Which solvable potential comes closest to a Woods–Saxon well?

In the continuum in three dimensions, H = −21∇² + V(r), in MeV and fm, with V(r) = −50/(1 + e^((r − 7)/0.8)). With n radial nodes, bound the levels (n = 0, ℓ = 3), (n = 1, ℓ = 2), (n = 2, ℓ = 1) and (n = 0, ℓ = 6) by pointwise comparison with solvable potentials. Errors, in brackets, are relative to the binding energy.

Bounds are rounded outwards (lower ones down, upper ones up). Errors and the gap come from the printed numbers.

Let U be V plus the centrifugal term. If U − W ≥ c everywhere, min–max puts each level above c plus W's level, and U − W ≤ c puts it below. Each c is proved in interval arithmetic, for rounded parameters. Only some of the forms tried are listed. On each side the last is the best, leaving aside any that barely improves on a simpler one. Errors are measured from the middle of the node count's interval.

For n = 0, ℓ = 3, U = −50/(1 + e^((r − 7)/0.8)) + 252/r², and a validated node count gives −27.205 < E < −27.204.
- The Coulomb form, W = 21[s(s − 1)/r² − b/r], has the level 21[−b²/(2n + 2s)²]. With s = 4 and b = 6.31: W = 252/r² − 132.51/r and U − W ≥ −19.77, tightest at r ≈ 5.1. Adding 21[−(6.31/8)²] ≈ −13.06 gives E ≥ −32.9 (21%).
- The Morse form, W = 21[α²b²(e^(−2α(r − s)) − 2e^(−α(r − s)))], has the level 21[−α²(b − n − ½)²] if b > n + ½, on the whole line, which only lowers it. With α = 0.28, s = 4.72 and b = 4.69: W = 36.21437904[e^(−0.56(r − 4.72)) − 2e^(−0.28(r − 4.72))] and U − W ≥ −0.3, tightest at r ≈ 2.5 and 5.3. Adding 21[−(0.28·4.19)²] ≈ −28.904 gives E ≥ −29.3 (7.7%).
- From below, the search found no gain from moving s away from 4 in the Coulomb form.
- Kratzer, with s = 14.1 and b = 78: W = 3878.91/r² − 1638/r and U − W ≤ 137.06, tightest at r ≈ 4.6 and 7.9. Adding 21[−(78/28.2)²] ≈ −160.66 gives E ≤ −23.6 (13%).
- The pseudoharmonic form, W = 21[s(s − 1)/r² + b²r²], has the level 21[b(4n + 2s + 1)]. With s = 5.91 and b = 0.236: W = 609.3801/r² + 1.169616r² and U − W ≤ −89.22, tightest at r ≈ 4.5 and 7.3. Adding 21[0.236·12.82] ≈ 63.54 gives E ≤ −25.6 (5.9%).
- The trigonometric Rosen–Morse form, W = 21[s(s − 1)α²/sin²(αr) − bα cot(αr)], has the level 21[−b²/(2n + 2s)² + α²(n + s)²] inside a wall at π/α. With α = 0.32, s = 4.27 and b = 0.0000353: W = 30.02582016/sin²(0.32r) − 0.000237216 cot(0.32r) and U − W ≤ −65.792, tightest at r ≈ 3.8 and 6.2. Adding 21[1.3664² − (0.0000353/8.54)²] ≈ 39.208 gives E ≤ −26.58 (2.3%).
The gap is 10%. This is how far the two best curves lie from U:
r | 2.9 | 3.9 | 5 | 6.1 | 7.3
probability inside r | 2% | 15% | 51% | 85% | 98%
Morse, below | 0.78 | 1.69 | 0.18 | 1.82 | 11.29
trigonometric Rosen–Morse, above | 0.81 | 0.01 | 0.39 | 0.03 | 7.57

For n = 1, ℓ = 2, U = −50/(1 + e^((r − 7)/0.8)) + 126/r², and a validated node count gives −17.06 < E < −17.05.
- Morse, with α = 0.29, s = 3.95 and b = 5.05: W = 45.03996525[e^(−0.58(r − 3.95)) − 2e^(−0.29(r − 3.95))] and U − W ≥ −0.06, tightest at r ≈ 1.8, 5.5 and ∞. Adding 21[−(0.29·3.55)²] ≈ −22.26 gives E ≥ −22.4 (31%).
- Oscillator, with s = 3 and b = 0.17: W = 126/r² + 0.6069r² and U − W ≤ −49.9, tightest at r ≈ 0 and 8.1. Adding 21[0.17·11] ≈ 39.27 gives E ≤ −10.6 (38%).
- Pseudoharmonic, with s = 3.7 and b = 0.201: W = 209.79/r² + 0.848421r² and U − W ≤ −66.42, tightest at r ≈ 3.2 and 7.8. Adding 21[0.201·12.4] ≈ 52.34 gives E ≤ −14.0 (18%).
- Trigonometric Rosen–Morse, with α = 0.32, s = 3.44 and b = 1.12: W = 18.04959744/sin²(0.32r) − 7.5264 cot(0.32r) and U − W ≤ −57.24, tightest at r ≈ 2.8 and 6.7. Adding 21[1.4208² − (1.12/8.88)²] ≈ 42.06 gives E ≤ −15.1 (11%).

For n = 2, ℓ = 1, U = −50/(1 + e^((r − 7)/0.8)) + 42/r², and a validated node count gives −8.206 < E < −8.205.
- Morse, with α = 0.31, s = 3.1 and b = 5.37: W = 58.19574789[e^(−0.62(r − 3.1)) − 2e^(−0.31(r − 3.1))] and U − W ≥ −0.144, tightest at r ≈ 1.2, 5.8 and ∞. Adding 21[−(0.31·2.87)²] ≈ −16.623 gives E ≥ −16.77 (104%).
- Trigonometric Rosen–Morse, with α = 0.31, s = 2.71 and b = 2.18: W = 9.35207721/sin²(0.31r) − 14.1918 cot(0.31r) and U − W ≤ −47.11, tightest at r ≈ 2.1 and 7.3. Adding 21[1.4601² − (2.18/9.42)²] ≈ 43.645 gives E ≤ −3.46 (58%).
- Oscillator, with s = 2 and b = 0.17: W = 42/r² + 0.6069r² and U − W ≤ −49.906, tightest at r ≈ 0 and 8.1. Adding 21[0.17·13] ≈ 46.410 gives E ≤ −3.49 (57%).
- Pseudoharmonic, with s = 2.22 and b = 0.183: W = 56.8764/r² + 0.703269r² and U − W ≤ −56.351, tightest at r ≈ 2.2 and 8.0. Adding 21[0.183·13.44] ≈ 51.650 gives E ≤ −4.70 (43%).

For n = 0, ℓ = 6, U = −50/(1 + e^((r − 7)/0.8)) + 882/r², and a validated node count gives −4.287 < E < −4.286.
- Morse, with α = 0.43, s = 5.5 and b = 1.96: W = 14.91654864[e^(−0.86(r − 5.5)) − 2e^(−0.43(r − 5.5))] and U − W ≥ −0.031, tightest at r ≈ 5.9 and ∞. Adding 21[−(0.43·1.46)²] ≈ −8.277 gives E ≥ −8.31 (94%).
- Trigonometric Rosen–Morse, with α = 0.2, s = 10.9 and b = 19.6: W = 90.6444/sin²(0.2r) − 82.32 cot(0.2r) and U − W ≤ −86.084, tightest at r ≈ 5.0 and 7.0. Adding 21[2.18² − (19.6/21.8)²] ≈ 82.825 gives E ≤ −3.25 (24%).
- Pseudoharmonic, with s = 9.1 and b = 0.261: W = 1547.91/r² + 1.430541r² and U − W ≤ −108.541, tightest at r ≈ 5.2 and 6.9. Adding 21[0.261·19.2] ≈ 105.235 gives E ≤ −3.30 (23%).
- The Pöschl–Teller form, W = 21[α²s(s − 1)/sinh²(αr) − α²b(b + 1) sech²(αr)], has the level 21[−α²(b − s − 2n)²] if b > s + 2n. With α = 0.023, s = 8.89 and b = 488: W = 0.7792085889/sinh²(0.023r) − 2650.962888 sech²(0.023r) and U − W ≤ 2546.624, tightest at r ≈ 5.0 and 7.0. Adding 21[−(0.023·479.11)²] ≈ −2550.031 gives E ≤ −3.40 (21%).

By these comparisons, the step from (n = 0, ℓ = 3) up to (n = 1, ℓ = 2) is between 4 and 15, which proves their order.